Quantum Max Cut on a graph with 9 vertices and 15 edges

On 9 qubits, hᵢⱼ = (1 − SWAPᵢⱼ)/2 projects on a singlet. Bound the top eigenvalue λ of Σ hᵢⱼ over the 15 edges 1–2, 1–7, 1–9, 2–3, 2–6, 3–4, 3–5, 3–6, 4–5, 4–8, 5–6, 5–9, 6–7, 7–8, 8–9.

Bounds are rounded outwards (lower ones down, upper ones up). Percentages come from the printed bounds, and the share of λ that the matching achieves is rounded down.

Any state's score bounds λ from below. A maximum cut, {1,3,5,6,8} | {2,4,7,9}, misses 3–5, 3–6, 5–6, and scores 12/2 as a product state. Singlets on the matching 1–9, 2–6, 3–5, 4–8 leave 1/4 on the other edges, and score 4 + 11/4 = 6.75.

From above, a star of d edges has Σh ≤ (d+1)/2, so the positive parts of 2⟨h⟩ − 1 form a fractional matching. Its dual, yᵢ + yⱼ ≥ 1 with y = 1/2 on every vertex, gives λ ≤ (15 + 4.5)/2 = 9.75.

Squares of Hermitian operators are nonnegative, and expand by h² = h and {hᵢⱼ, hᵢₖ} = (hᵢⱼ + hᵢₖ − hⱼₖ)/2. Images are under (1 8)(2 4)(5 6)(7 9).
  (2 − (h₁₂ + h₁₇ + h₁₉))² = 4 − 2(h₁₂ + h₁₇ + h₁₉) − 0.5(h₂₇ + h₂₉ + h₇₉), weight 15, 2 images
  (7 − 4(h₁₂ + h₂₃) − 2h₂₆)² = 49 − 28(h₁₂ + h₂₃) − 16h₂₆ − 8h₁₃ − 4(h₁₆ + h₃₆), weight 1, 2 images
  (8 − 2h₂₆ − 3h₃₆ − 4(h₅₆ + h₆₇))² = 64 − 17h₂₆ − 24h₃₆ − 30(h₅₆ + h₆₇) − 3h₂₃ − 4(h₂₅ + h₂₇) − 6(h₃₅ + h₃₇) − 8h₅₇, weight 1, 2 images
  (2 − (h₁₇ + h₆₇ + h₇₈))² = 4 − 2(h₁₇ + h₆₇ + h₇₈) − 0.5(h₁₆ + h₁₈ + h₆₈), weight 14, 2 images
  (3 − 2(h₂₃ + h₂₆ + h₃₆))² = 9 − 6(h₂₃ + h₂₆ + h₃₆), weight 4, 2 images
The weighted sum is ≥ 0, with constant 2×15×4 + 2×49 + 2×64 + 2×14×4 + 2×4×9 = 530. Dropping non-edges, each coefficient of −h should reach 58:
  1–2, 4–8: 15×2 + 28 = 58
  1–7, 8–9: 15×2 + 14×2 = 58
  1–9, 7–8: 15×2 + 14×2 = 58
  2–3, 3–4: 28 + 3 + 4×6 = 55, short by 3 each
  2–6, 4–5: 16 + 17 + 4×6 = 57, short by 1 each
  3–5, 3–6: 4 + 6 + 24 + 4×6 = 58
  5–6: 2×30 = 60
  5–9, 6–7: 30 + 14×2 = 58
Since h ≤ 1, λ ≤ (530 + 8)/58 < 9.2759.

Diagonalization certifies 8.11340 ≤ λ ≤ 8.11341. Measured from the lower end, the stars are 20% off and these squares 14%. At level k of a hierarchy, a semidefinite program finds the best sum of squares of degree-k polynomials in Paulis or swaps:
  Pauli level 1 (20 moments): λ ≤ 11.4307, 41% off
  swap level 1 (218 moments): λ ≤ 8.5082, 4.9% off
  Pauli level 2 (218 moments, 0.1 s): λ ≤ 8.3626, 3.1% off
  swap level 1 plus products of two edges (795 moments, 1 s): λ ≤ 8.11341, <0.001% off

Uncertified ⟨h⟩ at swap level 1 (in brackets, the top eigenstate), for one edge of each symmetry class: 0.66 (0.68) on 1–2, 0.65 (0.67) on 1–7, 0.58 (0.47) on 1–9, 0.59 (0.38) on 2–3, 0.53 (0.74) on 2–6, 0.34 (0.25) on 3–5, 0.56 (0.28) on 5–6, 0.63 (0.72) on 5–9. The relaxation puts 12.301 on the 36 pairs within {1…9}, where a total spin ≥ 1/2 allows (9 − 1)(9 + 3)/8 = 12. That constraint alone gives 8.3724, closing 34% of the gap.

Total spin 9/2 scores 0. For each lower total spin S, the top eigenvalue, and its bound from swap level 1 with ⟨hS²⟩ = S(S+1)⟨h⟩ imposed:
  S = 7/2, irrep [8,1], dimension 9 − 1 = 8: x/2 ≈ 2.887, where x⁴ − 14x³ + 69x² − 142x + 103 = 0; bound 2.985
  S = 5/2, irrep [7,2], dimension 36 − 9 = 27: 5.262; bound 5.546
  S = 3/2, irrep [6,3], dimension 84 − 36 = 48: 7.036; bound 7.342
  S = 1/2, irrep [5,4], dimension 126 − 84 = 42: 8.113; bound 8.363
Only S = 1/2 has a bound reaching λ.

By the printed squares alone, the matching achieves 6.75/9.2759 ≥ 72.7% of λ. With an integral matching the star formula would read (15 + 4)/2 = 9.5, and the squares prove that too.